Temple and Schur bounds for Cu₄ as a cubane

All 4 sites are Cu²⁺ (s = 1/2). H = Σ J Sᵢ·Sⱼ over 6 bonds (model values, cm⁻¹):
J = 50 on 2–4
J = 45 on 2–3
J = 40 on 1–2, 1–3, 1–4, 3–4
Bound E(S), the lowest energy of total spin S, and find the ground state's spin.

Bounds are rounded outwards (lower ones down, upper ones up), and the squared elements w and the terms of Schur's sum are rounded up. Errors and differences come from the printed numbers.

With S(…) summing spins, H is H₀ = 50 S₂·S₄ + 40 S₁·S(2,4) + 40 S(1,2,4)·S₃ plus V = 5 S₂·S₃. If S(2,4) and S(1,2,4) have spins a and b, H₀ has Kambe's levels ε = 5 a(a+1) + 20 S(S+1) − 67.5. Also 5 S₂·S₃ ≥ −5×(1/2)×(1/2 + 1) = −3.75.

By Weyl, a sector's nth level is at least its nth ε − 3.75; ρ is this bound for n = 2. Its first Kambe state has ⟨H⟩ = η ≥ E, where each bond of V adds J × projection factors × the dot product of the groups it joins. V's squared elements w to other states follow from 6j symbols, and only nonzero ones are listed. Temple gives E ≥ η − Σw/(ρ − η) if η < ρ. The Schur complement gives E ≥ L if L < ρ and Σ w/(ε − 3.75 − L) ≤ η − L.

S = 1, 3 multiplets: (a, b) = (0, 1/2) at ε = −27.5, (1, 1/2) at −17.5, (1, 3/2) at −17.5.
  η = −27.5 + 0 = −27.5, and ρ = −21.25.
  To (1, 1/2) at −17.5: w = 5²×1/48 < 0.5209
  To (1, 3/2) at −17.5: w = 5²×1/6 < 4.167
  Temple: E ≥ −27.5 − 4.6879/6.25 ≥ −28.251.
  Schur: L = −28.177 works, as 0.5209/6.927 + 4.167/6.927 ≤ 0.0752 + 0.6016 = 0.6768 ≤ 0.677.

S = 0, 2 multiplets: (a, b) = (0, 1/2) at ε = −67.5, (1, 1/2) at −57.5.
  η = −67.5 + 0 = −67.5, and ρ = −61.25.
  To (1, 1/2) at −57.5: w = 5²×3/16 = 4.6875
  Temple: E ≥ −67.5 − 4.6875/6.25 ≥ −68.250.
  Schur: L = −68.177 works, as 4.6875/6.927 ≤ 0.6767 ≤ 0.677.

Diagonalization certifies −28.0802 ≤ E(1) ≤ −28.0801. Errors from that upper end, relative to η − E ≈ −27.5 + 28.0801 = 0.5801, with Schur and Ritz keeping the lowest Kambe states exactly:
  Weyl: ≥ −31.25 (546%)
  Temple: ≥ −28.251 (29%)
  1 state: ≥ −28.177 (17%), ≤ −27.5 (100%)

For other spins Weyl gives E(2) ≥ 58.75 from (1, 3/2). So S = 0 is lowest, by between −28.0802 + 67.5 = 39.4198 and −28.0801 + 68.177 = 40.0969 cm⁻¹.